A moment hierarchy for spins 2 on a tetrahedron with a site inserted in each edge

All 10 sites have spin s = 2. H = Σ J Sᵢ·Sⱼ over 12 bonds:
J = 1 on 1–5, 1–6, 1–7, 2–5, 2–8, 2–9, 3–6, 3–8, 3–10, 4–7, 4–9, 4–10
It has 9,765,625 states and 24 site symmetries. Enclose its ground-state energy E₀.

Bounds are rounded outwards (lower ones down, upper ones up). Gaps and percentages come from the printed bounds.

Luttinger–Tisza. As a matrix, J + diag(μ) ⪰ 0 for μ = 3 on {1,2,3,4} and 2 on {5…10}. Then H + ½Σ μSᵢ² is a sum of squares, and E₀ ≥ −½Σ μ s(s+1) = −½(4×3×6 + 6×2×6) ≥ −72.000. With s² instead, unentangled states have ⟨H⟩ ≥ −48.000.

Or split H into solvable pieces and their symmetry images, and add up the minima. S(A) sums the spins on the sites A:
  S₁·S(5,6,7) ≥ −2×(6 + 1) = −14; likewise S₂·S(5,8,9), S₃·S(6,8,10) and S₄·S(7,9,10)
So E₀ ≥ −4×14 = −56. Luttinger–Tisza's optimum would make S₁·S(5,6,7) ≈ −18.0, below its minimum.

From above, couple spins of sizes a and b to c (a ⊗ b → c), step by step. In a coupled state Sᵢ acts as gᵢS(A) (projection theorem), with g = 1 at first. Joining A to B adds the energy K times the product S(A)·S(B), where K = Σ J gᵢgⱼ over the bonds between them:
  Align S(1,2) to 4: g = 1/2.
  Align S(6,8,10) to 6: g = 1/3.
  Align S(7,9) to 4: g = 1/2.
  S₃ with S(6,8,10), 2 ⊗ 6 → 4: product (20 − 6 − 42)/2 = −14, K = 3×1×(1/3) = 1, energy −14; g scales by (6 − 14)/20 = −2/5 and 7/5.
  S(3,6,8,10) with S(7,9), 4 ⊗ 4 → 8: product (72 − 20 − 20)/2 = 16, K = 0, energy 0; g scales by 1/2 and 1/2.
  S(3,6…10) with S₄, 8 ⊗ 2 → 6: product (42 − 72 − 6)/2 = −18, K = 2×1×(1/4) + 1×(7/30) = 11/15, energy −13.2; g scales by (72 − 18)/42 = 9/7 and −2/7.
  S(3,4,6…10) with S₅, 6 ⊗ 2 → 8: product (72 − 42 − 6)/2 = 12, K = 0, energy 0; g scales by (42 + 12)/72 = 3/4 and 1/4.
  S(1,2) with S(3…10), 4 ⊗ 8 → 4: product (20 − 20 − 72)/2 = −36, K = 2×1×(1/4)×(1/2) + 2×1×(9/40)×(1/2) + 2×1×(27/112)×(1/2) = 401/560, energy −3609/140.
So E₀ ≤ −14 − 13.2 − 3609/140 = −7417/140, with S = 4.

Matrix-product states of spin 4 keeping 10, 30, 100 and 300 multiplets (4 s) certify E₀ ≤ −54.576, −54.733, −54.739 and −54.739. From below, minimize ⟨H⟩ over moments that obey ⟨O†O⟩ ≥ 0 for O in a growing span of operators, and two commutator conditions that any ground state meets. Quadratics are Sᵢ·Sⱼ, Sᵢ×Sⱼ and the symmetric traceless tensors SᵢᵃSⱼᵇ (also with i = j). Gaps are relative to the best trial energy, −54.739:
  the identity and the 10 spins, which is Luttinger–Tisza with the best μ (5 moments, <0.1 s): E₀ ≥ −72.000, gap 32%
  + quadratics on the 12 bonds (26 moments, <0.1 s): E₀ ≥ −55.882, gap 2.1%
  + quadratics on 30 pairs within distance 2 (62 moments, 0.1 s): E₀ ≥ −54.983, gap 0.45%
  + quadratics on all 45 pairs (69 moments, 0.1 s): E₀ ≥ −54.846, gap 0.20%
  + ⟨[H, Sᵢ·Sⱼ×Sₖ]⟩ = 0 (69 moments, <0.1 s): E₀ ≥ −54.842, gap 0.19%
  + ⟨[O†, [H, O]]⟩ ≥ 0 (69 moments, 0.3 s): E₀ ≥ −54.828, gap 0.16%
  + Sᵢ(Sⱼ·Sₖ) and Sᵢ·Sⱼ×Sₖ on connected sites (193 moments, 0.3 s): E₀ ≥ −54.750, gap 0.020%
So −5.4750 ≤ E₀/10 ≤ −5.4739. Entanglement gains at least −48 + 54.739 = 6.739, and the enclosure's width, 0.011, is 0.16% of that.

The quadratics gain 17.154 in reaching −54.846. That bound falls to −56.154 (8% of the gain lost) without Sᵢ·Sⱼ, falls to −65.332 (61% of the gain lost) without Sᵢ×Sⱼ and falls to −54.850 (under 1% of the gain lost) without the tensors.

Uncertified mean ⟨Sᵢ·Sⱼ⟩ in the last relaxation (trial state in brackets):
  distance 1: −4.56 (−4.56) on 12 pairs like 1–5
  distance 2: 3.60 (3.60) on 6 pairs like 1–2, 3.80 (3.80) on 12 pairs like 5–6
  distance 3: −3.60 (−3.60) on 12 pairs like 1–8
  distance 4: 3.60 (3.60) on 3 pairs like 5–10
The pieces' gap of 2.3% arises as the trial state's unrounded correlations give S₁·S(5,6,7) ≈ −13.68 against −14.

With ⟨H⟩ at most the trial energy, quadratics and commutators certify that in any ground state ⟨Sᵢ·Sⱼ⟩, averaged over the 6 pairs like 1–2, is in [3.53, 3.64], out of [−6, 4]. Likewise 19.7 ≤ S(S+1) ≤ 20.5, so the total spin is 4. As no loop is frustrated, Lieb–Mattis agrees.